Ground-state phase diagram of the Ising model on the lattice of corner-sharing octahedra

The infinite lattice of corner-sharing octahedra consists of the integer points (x, y, z) with exactly one odd coordinate, with metric R² = x² + y² + z². Each site has a spin σ = ±1, and H = Σ J σᵢσⱼ, counting each pair once, with couplings labelled by symmetry class.

class | R² | example | pairs per site
1 | 2 | (1,0,0) to (0,1,0) | 4
2 | 4 | (0,1,0) to (2,1,0), ends share 2 class-1 neighbours | 2
3 | 6 | (2,1,0) to (0,0,1) | 8
4′ | 8 | (0,0,1) to (2,2,1), no site at its midpoint | 2

Bound the ground-state energy per site, E₀, for all real J₁, J₂, J₃ and J₄′.

With spatial averages C = ⟨σᵢσⱼ⟩, the energy per site is E = 4J₁C₁ + 2J₂C₂ + 8J₃C₃ + 2J₄′C₄′. An inequality that holds in every state of a small cluster can be averaged over all the cluster's symmetry images. That makes it a linear constraint on these moments in any configuration, periodic or not. Below, a, b, c, … are the values on a cluster's sites, in order, and brackets give the classes of their pairs.

On the triangle a (1,0,0), b (2,1,0), c (0,0,1) [ab, ac in class 1; bc in 3], ⟨(b+c−a)²⟩ = 3 − 4C₁ + 2C₃ ≥ 1, as the sum is odd, so L₁ = 1 − 2C₁ + C₃ ≥ 0.
On the right triangle a (1,0,0), b (1,2,0), c (1,0,2) [ab, ac in 2; bc in 4′], (b+c−a)² ≥ 1 gives L₂ = 1 − 2C₂ + C₄′ ≥ 0.
On (1,2,0), (0,0,1), (2,1,2) [all pairs in class 3], (a+b+c)² ≥ 1 gives L₃ = 1 + 3C₃ ≥ 0.
On (2,1,0), (1,2,0), (0,0,1) [ab in 1; ac, bc in 3], (a+b−c)² ≥ 1 gives L₄ = 1 + C₁ − 2C₃ ≥ 0.
On (1,0,0), (0,1,0), (0,0,1) [all pairs in class 1], (a+b+c)² ≥ 1 gives L₅ = 1 + 3C₁ ≥ 0.
On a (1,0,0), b (0,1,0), c (0,0,1), d (2,2,1), e (2,1,2) [ab, ac, bc, de in 1; ad, ae, bd, ce in 3; be, cd in 4′], ⟨(a+b+c−d−e)²⟩ = 5 + 8C₁ − 8C₃ − 4C₄′ ≥ 1, so L₆ = 1 + 2C₁ − 2C₃ − C₄′ ≥ 0.
On the regular hexagon a (0,1,0), b (1,2,0), c (0,0,1), d (2,2,1), e (1,0,2), f (2,1,2) [ab, ac, bd, ce, df, ef in 1; ad, ae, bc, bf, cf, de in 3; af, be, cd in 4′], ⟨(b+c+f−a−d−e)²⟩ = 6 − 12C₁ + 12C₃ − 6C₄′, so L₇ = 1 − 2C₁ + 2C₃ − C₄′ ≥ 0.
On a (1,0,0), b (1,2,0), c (0,0,1), d (2,0,1), e (0,2,1), f (2,2,1), g (1,0,2) [ac, ad, be, bf, cg, dg in 1; ab, ag, cd, ce, df, ef in 2; ae, af, bc, bd, eg, fg in 3; bg, cf, de in 4′], ⟨(c+d+e+f−a−b−g)²⟩ = 7 − 12C₁ + 12C₂ − 12C₃ + 6C₄′ ≥ 1, so L₈ = 1 − 2C₁ + 2C₂ − 2C₃ + C₄′ ≥ 0.
On a (1,0,0), b (0,1,0), c (2,1,0), d (1,2,0), e (0,0,1), f (2,0,1), g (0,2,1), k (2,2,1), l (1,0,2), m (0,1,2), o (2,1,2) [ab, ac, ae, af, bd, be, bg, cd, cf, ck, dg, dk, el, em, fl, fo, gm, ko, lm, lo in 1; ad, al, bc, bm, co, ef, eg, fk, gk, mo in 2; ag, ak, am, ao, bf, bk, bl, ce, cg, cl, de, df, dm, do, eo, fm, gl, go, kl, km in 3; bo, cm, dl, ek, fg in 4′], ⟨(a+b+c+d+e+f+g+k+l+m+o)²⟩ = 11 + 40C₁ + 20C₂ + 40C₃ + 10C₄′ ≥ 1, so L₉ = 1 + 4C₁ + 2C₂ + 4C₃ + C₄′ ≥ 0.

These enclose a polytope with 11 vertices. As E is linear, its least value at a vertex bounds E₀ from below.

vertex | k with Lₖ = 0 | C₁ | C₂ | C₃ | C₄′ | E
I | 1, 2, 4, 6, 7, 8 | 1 | 1 | 1 | 1 | 4J₁ + 2J₂ + 8J₃ + 2J₄′
II | 2, 3, 5, 6, 7 | −1/3 | 1 | −1/3 | 1 | (6J₂ + 6J₄′ − 4J₁ − 8J₃)/3
III | 1, 2, 3, 7 | 1/3 | 1/3 | −1/3 | −1/3 | (4J₁ + 2J₂ − 8J₃ − 2J₄′)/3
IV | 6, 7, 8, 9 | 0 | −1 | 0 | 1 | 2J₄′ − 2J₂
V | 2, 3, 5, 9 | −1/3 | 2/3 | −1/3 | 1/3 | (4J₂ + 2J₄′ − 4J₁ − 8J₃)/3
VI | 2, 4, 5, 6 | −1/3 | 1/3 | 1/3 | −1/3 | (2J₂ + 8J₃ − 4J₁ − 2J₄′)/3
VII | 3, 5, 6, 7, 9 | −1/3 | 1/3 | −1/3 | 1 | (2J₂ + 6J₄′ − 4J₁ − 8J₃)/3
VIII | 1, 2, 3, 8, 9 | 1/3 | 0 | −1/3 | −1 | (4J₁ − 8J₃ − 6J₄′)/3
IX | 1, 3, 7, 8, 9 | 1/3 | −1/3 | −1/3 | −1/3 | (4J₁ − 2J₂ − 8J₃ − 2J₄′)/3
X | 2, 4, 5, 8, 9 | −1/3 | 0 | 1/3 | −1 | (8J₃ − 4J₁ − 6J₄′)/3
XI | 4, 5, 6, 8, 9 | −1/3 | −1/3 | 1/3 | −1/3 | (8J₃ − 4J₁ − 2J₂ − 2J₄′)/3

Periodic structures realize these:
I: σ = +1 everywhere.
II: σ = +1 only where z ≡ 1 mod 2 (3-site cell).
III: σ = −1 only where z ≡ 0, 3 mod 4 (6-site cell).
IV: σ = −1 only where x + y + z ≡ 1 mod 4 (6-site cell).
V: σ = −1 only at (1,0,0), (0,1,0), (1,0,2), with periods (2,0,0), (0,2,0), (0,0,4) (6-site cell).
VI: σ = −1 only where 2x + z ≡ 0, 1 mod 4 (6-site cell).
VII: σ = −1 only at (1,0,0), (0,1,0), (1,0,2), with periods (2,2,0), (2,0,2), (0,2,2) (6-site cell).
VIII: σ = −1 only at (1,0,0), (0,1,0), (1,2,0), (0,3,0), (0,0,1), (0,2,3), with periods (2,0,0), (0,4,0), (0,0,4) (12-site cell).
IX: σ = −1 only where 2x + 2y + z ≡ 0, 1, 4, 7 mod 8 (12-site cell).
X: σ = −1 only at (0,1,0), (0,3,0), (0,0,1), (1,0,2), (1,2,2), (0,2,3), with periods (2,0,0), (0,4,0), (0,0,4) (12-site cell).
XI: σ = −1 only at (0,1,0), (0,3,0), (0,0,1), (1,0,2), (1,2,2), (0,0,3), with periods (2,2,0), (2,−2,0), (2,0,4) (12-site cell).

As all 11 are realized, the bound is always exact. A realized vertex is a ground state wherever no adjacent vertex (in brackets) is lower, for example:
IX: J₁ + J₂ + 4J₃ + J₄′ ≥ 0 (I), J₂ ≥ 0 (III), 2J₃ + 2J₄′ ≥ J₁ + J₂ (IV), J₂ + 2J₄′ ≥ 2J₁ (VII), J₂ ≥ 2J₄′ (VIII).
X: 8J₁ + 3J₂ + 8J₃ + 6J₄′ ≥ 0 (I), J₂ + 2J₄′ ≥ 4J₃ (V), J₂ + 2J₄′ ≥ 0 (VI), J₁ ≥ 2J₃ (VIII), 2J₄′ ≥ J₂ (XI).
XI: 2J₁ + J₂ + 2J₃ + J₄′ ≥ 0 (I), J₁ + 2J₄′ ≥ J₂ + 2J₃ (IV), J₂ ≥ 0 (VI), J₂ + 2J₄′ ≥ 4J₃ (VII), J₂ ≥ 2J₄′ (X).

The last table starts from the box in which each moment has its own range, and admits the Lₖ by cluster size. It counts the region's vertices and those that a structure realizes. The searches whose results were kept took 1 s.

inequalities | vertices | realized | relative volume
none | 16 | 1 | 34.1
up to 3 sites | 16 | 4 | 5.68
up to 5 sites | 16 | 5 | 4.91
up to 6 sites | 16 | 6 | 4.14
up to 7 sites | 15 | 9 | 1.44
up to 11 sites | 11 | 11 | 1.00